Bending LiHeH⁵⁺

In shape I: Nuclei 1–3, of charges 3, 2, 1, are fixed in the xy plane with R₁₂ = 1.1, R₂₃ = 1.65 and an angle of 60° at 2, which the x axis bisects. The angle opens to 90° in II, 120° in III, 150° in IV and 170° in V. An electron in ℝ³ has H = −½Δ − Σ Zᵢ/rᵢ in atomic units, Zᵢ being the 3 charges and rᵢ its distances to them. How do I, II, III, IV and V rank by the ground energy E, and by E + U with the nuclear repulsion U?

Bounds are rounded outwards (lower ones down, upper ones up). Differences and the percentage come from the printed bounds.

First, each one's point group, its repulsion, and the upper bound from an atomic orbital exp(−Zᵢrᵢ) on the best site:
I (Cs): U = 6/1.1 + 3/√2.1175 + 2/1.65 is in [8.72829, 8.72830]. Site 1 feels the potential 2/1.1 + 1/1.46 ≈ 2.50, and gives E ≤ −6.99.
II (Cs): U = 6/1.1 + 2/1.65 + 3/√3.9325 is in [8.17948, 8.17949]. Site 1 feels the potential 2/1.1 + 1/1.98 ≈ 2.32, and gives E ≤ −6.81.
III (Cs): U = 6/1.1 + 2/1.65 + 3/√5.7475 is in [7.91802, 7.91803]. Site 1 feels the potential 2/1.1 + 1/2.40 ≈ 2.23, and gives E ≤ −6.72.
IV (Cs): U = 6/1.1 + 2/1.65 + 3/2.660108 is in [7.79444, 7.79445]. Site 1 feels the potential 2/1.1 + 1/2.66 ≈ 2.19, and gives E ≤ −6.68.
V (Cs): U = 6/1.1 + 2/1.65 + 3/2.739955 is in [7.76157, 7.76158]. Site 1 feels the potential 2/1.1 + 1/2.74 ≈ 2.18, and gives E ≤ −6.67.

By Lieb's monotonicity theorem, E can't fall if none of the 3 distances shrinks.
E(I) ≤ E(II): going from one to the other stretches R₁₃ from 1.46 to 1.98.
E(II) ≤ E(III): going from one to the other stretches R₁₃ from 1.98 to 2.40.
E(III) ≤ E(IV): going from one to the other stretches R₁₃ from 2.40 to 2.66.
E(IV) ≤ E(V): going from one to the other stretches R₁₃ from 2.66 to 2.74.

Write E = −k²/2. Relative to −½Δ + k²/2, each k/rᵢ has the eigenvalue 1/n on the nth shell of Sturmians (hydrogen orbitals with exponent k) about its site. Raising these to 1/(N+1) past shell N can only strengthen the attraction, and dropping them only weaken it, so finite matrices enclose E (Birman–Schwinger). The table has these enclosures, and how many of the 10 pairs they order.
N | I | II | III | IV | V | by E | by E+U | time
2 | [−8.18, −5.66] | [−8.17, −5.56] | [−8.17, −5.55] | [−8.17, −5.54] | [−8.17, −5.54] | 0 | 0 | 40 ms
4 | [−7.35, −6.79] | [−7.24, −6.50] | [−7.21, −6.36] | [−7.20, −6.32] | [−7.20, −6.31] | 0 | 0 | 40 ms
6 | [−7.22, −7.00] | [−7.07, −6.79] | [−7.01, −6.67] | [−6.98, −6.60] | [−6.98, −6.58] | 2 | 4 | 0.1 s
8 | [−7.18, −7.06] | [−7.02, −6.87] | [−6.94, −6.77] | [−6.91, −6.72] | [−6.90, −6.71] | 4 | 7 | 0.3 s
12 | [−7.146, −7.106] | [−6.980, −6.930] | [−6.901, −6.840] | [−6.864, −6.796] | [−6.854, −6.784] | 7 | 9 | 3.6 s

N = 12 leaves open IV/V in E + U. The ground state is invariant under its point group, and the same shells give a floor ρ under the second invariant level. So an invariant Gaussian trial function with variance σ² has Temple's E ≥ ⟨H⟩ − σ²/(ρ − ⟨H⟩).
IV: 246 functions (2.2 s) give E ≤ ⟨H⟩ ≤ −6.837610 and σ² ≤ 0.000703; with ρ = −4.68, E(IV) ≥ −6.837610 − 0.000703/2.15761 ≥ −6.83794.
V: 246 functions (2.1 s) give E ≤ ⟨H⟩ ≤ −6.826896 and σ² ≤ 0.000717; with ρ = −4.68, E(V) ≥ −6.826896 − 0.000717/2.146896 ≥ −6.82723.

With the best bounds above, the differences in E are II − I in [0.126, 0.216], III − II in [0.02, 0.14], IV − III in [0.002, 0.064] and V − IV in [0.01038, 0.01105]. So I < II < III < IV < V. The widest enclosure is 22% of the least difference between I and V, 0.27877. The differences in E + U are IV − V in [0.02181, 0.02250], III − IV in [0.060, 0.122], II − III in [0.12, 0.24] and I − II in [0.332, 0.423]. So V < IV < III < II < I.